Rydberg blockade on a king's graph with vacancies (18 atoms), at detuning Δ = 0

18 atoms sit on a square grid of spacing 1 (dots are empty):
  1  2  3  4  5
  6  .  7  8  .
  9 10 11 12 13
 14 15 16 17 18
A radius of 1.6 blockades 42 pairs. No such pair may be doubly excited. In units of half the Rabi frequency, H = −Σ σˣᵢ − Δk on the allowed configurations, where k counts excited atoms and Δ = 0. Bound the lowest energy E₀.

Bounds, including those on Hψ/ψ, ⟨k⟩ and the cliques' levels, are rounded outwards (lower ones down, upper ones up). Widths come from the printed bounds.

Keeping the blockade only inside the cliques {1,2,6}, {3,4,7,8}, {5}, {9,10,14,15}, {11,12,16,17}, {13,18} enlarges the space, which can only lower the energy. Each clique is then a superatom whose drive grows as √size, with lowest level −√4 = −2, −√3 > −1.733, −√2 > −1.415 and −√1 = −1, so E₀ ≥ −3×2 − 1.733 − 1.415 − 1 = −10.148.

Off-diagonal elements are ≤ 0, so E₀ ≥ min Hψ/ψ for any ψ > 0 (Barta). The N(k) configurations with k excitations leave at most F(k) atoms free to be excited. Take ψ = 0.55ᵏ. Then Hψ/ψ (last column) is lowest for an excited set that leaves the most free:
k | N | such a set | its free atoms | F | −k/0.55 − 0.55F ≥
0 | 1 | {} | {1…18} | 18 | −9.9
1 | 18 | {1} | {3,4,5,7…18} | 15 | −10.07
2 | 111 | {1,5} | {3,7,9…18} | 12 | −10.24
3 | 293 | {1,3,5} | {9…18} | 10 | −10.96
4 | 330 | {1,3,5,9} | {11,12,13,16,17,18} | 6 | −10.58
5 | 135 | {1,3,5,9,11} | {13,18} | 2 | −10.2
6 | 18 | {1,3,5,9,11,13} | {} | 0 | −10.91
So this ψ gives E₀ ≥ −10.96. From above, ψ = 0.5ᵏ weights the rows by N×0.25ᵏ ≈ 1, 4.50, 6.94, 4.58, 1.29, 0.132, 0.00439. The unrounded weights give ⟨k⟩ ≥ 2.0579, so E₀ ≤ −(2/0.5)⟨k⟩ ≤ −8.23.

Now let ψ be any function of k. Barta gives E₀ ≥ −10.53 if every ratio r(k) = ψ(k+1)/ψ(k) has F(k)r(k) ≤ 10.53 − k/r(k−1). Rounding each down:
  r(0) = 10.53/18 → 0.585
  r(1) = (10.53 − 1/0.585)/15 → 0.588
  r(2) = (10.53 − 2/0.588)/12 → 0.594
  r(3) = (10.53 − 3/0.594)/10 → 0.547
  r(4) = (10.53 − 4/0.547)/6 → 0.536
  r(5) = (10.53 − 5/0.536)/2 → 0.6
and finally 10.53 − 6/0.6 ≈ 0.53 ≥ 0. This is a tridiagonal eigenproblem with squared off-diagonals (k+1)F(k) = 18, 30, 36, 40, 30, 12. Rayleigh's upper bound replaces F(k) by its mean (k+1)N(k+1)/N(k), giving 18, 2²×111/18 ≈ 24.7, 3²×293/111 ≈ 23.8, 4²×330/293 ≈ 18.0, 5²×135/330 ≈ 10.2, 6²×18/135 ≈ 4.80.

Barta's and Rayleigh's bounds, each optimized separately, with parameters counted after symmetry and widths relative to the 8.5295 that driving provably gains:
  ψ(k), from the two tridiagonal eigenvalues (6 parameters): [−10.5212, −8.2581], 27%
  a factor per excited atom (18 parameters): [−9.6251, −8.5016], 13%
  × a function of k (23 parameters, 0.1 s): [−9.2408, −8.5082], 8.6%
  × a factor per free atom (37 parameters, 0.3 s): [−8.6572, −8.5281], 1.5%
  × pair factors at distance 2 in the blockade graph (81 parameters, 1 s): [−8.6072, −8.5286], 0.92%
  eigenvector (all 906 configurations): [−8.5296, −8.5295]

Elsewhere ψ(k) gives [−3.88, −3.55] at Δ = −4, [−17.81, −14.65] at Δ = 2 and [−120.61, −120.24] at Δ = 20. For large Δ the ends approach −6Δ − 12/Δ and −6Δ − 4.80/Δ.